Exact dimer ground states of a spin-(½, ½, 3/2) chain with one dimer and a lone spin per cell

Each cell n ∈ ℤ has spins aₙ, bₙ and cₙ of lengths ½, ½ and 3/2 (ħ = 1), in that order. With Tₙ = aₙ + bₙ,

H = D + λV, D = Σₙ 0.5 Tₙ², V = Σₙ [cₙ·Tₙ₊₁ + 2 aₙ₊₁·Tₙ + bₙ₊₁·Tₙ].

Singlets on these dimers have energy 0. Bracket the range −λ₋ ≤ λ ≤ λ₊ in which no state is lower.

Bounds are rounded outwards (lower ones down, upper ones up), but values after ≈ are rounded to the nearest. Percentages come from the printed bounds.

If C is a spin, or a sum of spins, outside a dimer of total spin T, and has length at most ℓ, then −r T²/2 ≤ C·T ≤ ℓ T²/2, with r = 1 for ℓ = ½ and ℓ + 1 otherwise, the triplet being the worst case. H ≥ 0 as long as each dimer's term in D pays for its terms in λV.

For λ > 0, the terms of V, grouped by dimer, obey (cₙ₋₁ + aₙ₊₁ + bₙ₊₁)·Tₙ + aₙ₊₁·Tₙ ≥ −(7/2 + 1) Tₙ²/2, so λ₊ ≥ 2/9. H is also the sum of the translates of

0.125 T₁² + 0.375 T₂² + λ[c₁·T₂ + a₂·T₁ + a₃·T₂ + b₂·T₁],

which on a₁…a₃ first turns negative at |λ| = 0.2500 for total spin ½, 0.2500 for 3/2, 0.2500 for 5/2 and 0.2500 for 7/2 (and no sooner for any other), so λ₊ ≥ 0.25.

Any state with ⟨λV⟩ < 0 wins once |λ| > ⟨D⟩/|⟨V⟩|. Trial states that gained little or nothing are left out. As a product state that repeats every two cells, couple c₁ + a₃ (spin 2) with b₂ to total spin 3/2, pointing up, so that ⟨c₁·b₂⟩ = −9/8, ⟨b₂·a₃⟩ = −3/8, ⟨cᶻ₁⟩ = 27/20, ⟨aᶻ₃⟩ = 9/20 and ⟨bᶻ₂⟩ = −3/10; likewise c₂ + a₄ with b₃, pointing down. Per cell this has ⟨D⟩ = 177/200 and ⟨V⟩ = −249/80, so λ₊ ≤ 118/415 ≈ 0.2843. Matrix-product states of bond dimension χ give λ₊ ≤ 0.9856/3.6898 ≤ 0.2672 (χ = 4), 0.9774/3.6844 ≤ 0.2653 (χ = 8) and 0.9726/3.6770 ≤ 0.2646 (χ = 16). Sharing each term among its copies in a cluster, equally or optimally, gives these lower bounds on λ₊:

best cluster tried of each length | equal shares | optimized | short of 0.2646 by | time
a₁…b₂ | 0.1999 | 0.229 | 13% | 0.02 s
c₁…b₃ | 0.229 | 0.232 | 12% | 0.03 s
a₁…a₃ | 0.166 | 0.25 | 5.5% | 0.04 s
a₁…b₃ | 0.207 | 0.253 | 4.4% | 0.1 s
c₁…b₄ | 0.246 | 0.254 | 4.0% | 0.8 s
a₁…a₄ | 0.200 | 0.254 | 4.0% | 6 s

So 0.254 ≤ λ₊ ≤ 0.2646. The lower bound comes from the row c₁…b₄, and the upper from the state with χ = 16, by separate certificates that are not printed.

For λ < 0, the terms of −V, grouped by dimer, obey −(cₙ₋₁ + aₙ₊₁ + bₙ₊₁)·Tₙ − aₙ₊₁·Tₙ ≥ −(5/2 + 1/2) Tₙ²/2, so λ₋ ≥ 1/3.

As a product state that repeats every cell, point a₁, b₁, c₁ up. Per cell this has ⟨D⟩ = 1 and ⟨V⟩ = 3, so λ₋ ≤ 1/3. So λ₋ = 1/3 exactly.